Weighted cluster bounds for the Hubbard model with exchange on the square lattice with flux π at n = 1

Spin-½ electrons move on an infinite two-dimensional lattice with sites A and B in each cell. Each cell's bonds, with the far end's cell offset in brackets, are of two types:
  α: A–B, B–A(1,0), with t = 1
  β: A–A(0,1), with t = 1; B–B(0,1), with t = −1
Each site has four bonds.

  H = Σ_bonds [−t T_ij + J S_i·S_j] + Σ_sites (U/2) q_i²,

with T_ij = Σ_σ (c†_iσ c_jσ + h.c.), q_i = n_i − 1 and S_i the spin at i. Here J = 1 and U = 10. There is n = 1 electron per site, and e is the ground-state energy per site. How well do clusters of 2 to 8 sites bound e from below?

Bounds are rounded outwards (lower ones down, upper ones up), and levels are rounded down unless marked “about”; a tiny safety margin can shift even round values. Unless stated otherwise, gaps and percentages come from the printed numbers.

Single bonds. Sharing each site's terms equally among its bonds writes H as a sum of two-site operators h.
  α, 2 per cell: h = −T_12 + S_1·S_2 + 1.25(q_1² + q_2²). Its covalent and even ionic singlets form [[−0.75, −2], [−2, 2.5]]. With N = 0 to 4 electrons the lowest levels are 2.5, 0.25, 0.875 − 0.625√17 ≥ −1.7020, 0.25 and 2.5.
  β, 2 per cell: the same h as α.
The minima add, so e ≥ [2 × (−1.702) + 2 × (−1.702)]/2 = −3.4040.

Upper bounds come from trial states. Uncorrelated sites, filled at random so as to minimize just the on-site terms, have energy 0. A Hartree–Fock state in a doubled cell (local spins up to 0.47, hardly any net spin) gives e ≤ −0.8525. Separate strips holding 7/8 of the bonds, in matrix-product states of bond dimension 120, give e ≤ −0.9645. A gap is the distance from a lower bound to −0.9645, relative to the energy 0.9645 gained over the uncorrelated sites.

Anderson's clusters. Averaging a ground state over the lattice's symmetries keeps its energy and gives equivalent terms equal means. All sites are equivalent. Symmetries may change signs of c, so within a type a hopping on a bond of opposite t counts with a minus sign. So if a cluster operator h has the same total coefficient, for each type of term, as one cell of H, then 2e = ⟨h⟩, which is at least the lowest level λ of h over all sectors of particle number and Sᶻ. Particle–hole symmetry makes a chemical potential unnecessary. A cluster's means refer to the lowest state of h, or to a mixture if there are several. The table gives the lower bound on e when each total is shared equally, and when the shares are optimized. Sites are named by position, so B10 is site B of cell (1,0).
row | sites | shape | bonds | largest sector | equal weights | optimized | gap | seconds
(a) | A00 B00 A01 | path | 1α 1β | 9 | −2.1679 | −2.0001 | 107% | <0.1
(b) | A00 B00 A01 B01 | 4-ring | 2α 2β | 36 | −1.9421 | −1.9421 | 101% | <0.1
(c) | A00 B00 B01 A10 | star | 2α 1β | 36 | −1.9792 | −1.6517 | 71% | <0.1
(d) | A00 B00 A01 B01 A02 | 4-ring, one dangling site | 2α 3β | 100 | −1.8158 | −1.6339 | 69% | 0.2
(e) | B00 A01 B01 B02 A11 | star | 2α 2β | 100 | −1.5440 | −1.2214 | 27% | 0.1
(f) | A00 B00 A01 B01 A02 B02 | two 4-rings | 3α 4β | 400 | −1.7343 | −1.6138 | 67% | 0.8
(g) | A00 B00 A01 B01 B02 A11 | 4-ring, two dangling sites | 3α 3β | 400 | −1.5795 | −1.2199 | 26% | 2
(h) | A00 B00 A01 B01 A02 B02 A11 | two 4-rings, one dangling site | 4α 4β | 1225 | −1.5503 | −1.2141 | 26% | 2
(i) | A00 B00 A01 B01 A02 B02 A10 A11 | three 4-rings | 5α 5β | 4900 | −1.5315 | −1.2112 | 26% | 38
(j) | B00 A01 B01 A02 B02 B03 A11 A12 | two 4-rings, two dangling sites | 4α 5β | 4900 | −1.5033 | −1.1906 | 23% | 4
With equal weights (f), (g) and (h) each lose to some smaller cluster. Optimized, (e) with 5 sites beats every equal-weight row. At equal size, optimized (c) beats (b), (e) beats (d), (g) beats (f) and (j) beats (i) despite having fewer bonds.

Number the sites as listed, from 1. Row (a) has bonds α 12, β 13. Its optimized weights round to
  h = −2 T_12 − 2 T_13 + 2 S_1·S_2 + 2 S_1·S_3 + 10 q_1².
With 0, 1, 2, … electrons the lowest levels are about 10.00, −0.74, −3.82, −4.000, −3.82, −0.74, 10.00. The proved minimum gives e ≥ −4.0001/2 ≥ −2.0001.

Row (e) has bonds α 23 35, β 13 34. Its optimized weights round to
  h = −2(T_23 + T_35)/2 + 2(T_13 + T_34)/2 + 2(S_2·S_3 + S_3·S_5)/2 + 2(S_1·S_3 + S_3·S_4)/2 − 0.28(q_1² + q_4²)/2 − 0.28(q_2² + q_5²)/2 + 10.56 q_3².
The levels are about 10.00, −0.92, −2.445, −2.412, −2.445, −2.443, −2.445, −2.412, −2.445, −0.92, 10.00. The proved minimum gives e ≥ −2.4451/2 ≥ −1.2226. A separate certificate, not shown, has less rounded coefficients, and its own minimum over all particle numbers gives −1.2214.

Row (g) has bonds α 12 34 46, β 13 24 45. Its optimized weights round to
  h = −0.01 T_12 − T_34 − 0.99 T_46 − 0.01 T_13 + T_24 + 0.99 T_45 + S_3·S_4 + S_4·S_6 + S_2·S_4 + S_4·S_5 − 0.09 q_2² − 0.1 q_3² + 10.53 q_4² − 0.17 q_5² − 0.17 q_6².
The levels are about 10.00, −0.89, −2.415, −2.434, −2.444, −2.443, −2.444, −2.443, −2.444, −2.434, −2.415, −0.89, 10.00. The proved minimum gives e ≥ −2.4442/2 = −1.2221. A separate certificate with less rounded coefficients gives −1.2199.

Row (j) has bonds α 23 37 45 58, β 13 24 35 56 78. In its certificate, h is the sum over rows of the coefficient times the average of the operators.
operators | equal share | mean at equal shares (uncertified) | optimized coefficient, rounded
T_ij on β bonds, total −2:
  −T_13, −T_56 | 2/5 | 0.59 | −0.94
  T_24, T_78 | 2/5 | 0.81 | −0.01
  −T_35 | 1/5 | 0.50 | −1.05
q_i², total 10:
  q_1², q_6² | 1/4 | 0.04 | −0.19
  q_2², q_4², q_7², q_8² | 1/2 | 0.10 | −0.28
  q_3², q_5² | 1/4 | 0.15 | 10.47
S_i·S_j on β bonds, total 2:
  S_1·S_3, S_5·S_6 | 2/5 | −0.35 | 1.04
  S_2·S_4, S_7·S_8 | 2/5 | −0.49 | −0.05
  S_3·S_5 | 1/5 | −0.21 | 1.01
The terms that leave no choice add −2(T_23 + T_37 + T_45 + T_58)/4 + 2(S_2·S_3 + S_3·S_7 + S_4·S_5 + S_5·S_8)/4.
The levels are about 10.00, 3.60, −1.85, −2.02, −2.376, −2.365, −2.380, −2.368, −2.383, −2.368, −2.380, −2.365, −2.376, −2.02, −1.85, 3.60, 10.00. The proved minimum gives e ≥ −2.3826/2 = −1.1913. A separate certificate with less rounded coefficients gives −1.1906. Equal weights let ⟨T_24⟩ exceed ⟨−T_35⟩ by 0.31, and the optimum brings both to about 0.45.

Reweighting (j) gains 0.3127, or 58% of its gap at equal weights. By the unrounded bounds of separate runs, reweighting only S_i·S_j gives 35% of that gain, only q_i² gives 32% and only T_ij gives 6%. Reweighting all but S_i·S_j gives 83%, all but q_i² gives 38% and all but T_ij gives 67%.

The gap 0.2261 of (j) splits among the terms of H by the difference of their uncertified means (each T as on the first bond of its type):
term | coefficient per site | mean in the bound | in the best trial state | part of the gap
T_ij on α bonds | −1 | 0.4705 | 0.3768 | 0.094
T_ij on β bonds | −1 | 0.4489 | 0.3163 | 0.133
q_i² | 5 | 0.0739 | 0.0576 | −0.082
S_i·S_j on α bonds | 1 | −0.3217 | −0.3079 | 0.014
S_i·S_j on β bonds | 1 | −0.3188 | −0.2516 | 0.067

Result: −1.1906 ≤ e ≤ −0.9645, a gap of 23%. The lower bound comes from the separate certificate for row (j). The best mean-field energy found, −0.8525, is too high by 0.1120 to 0.3381.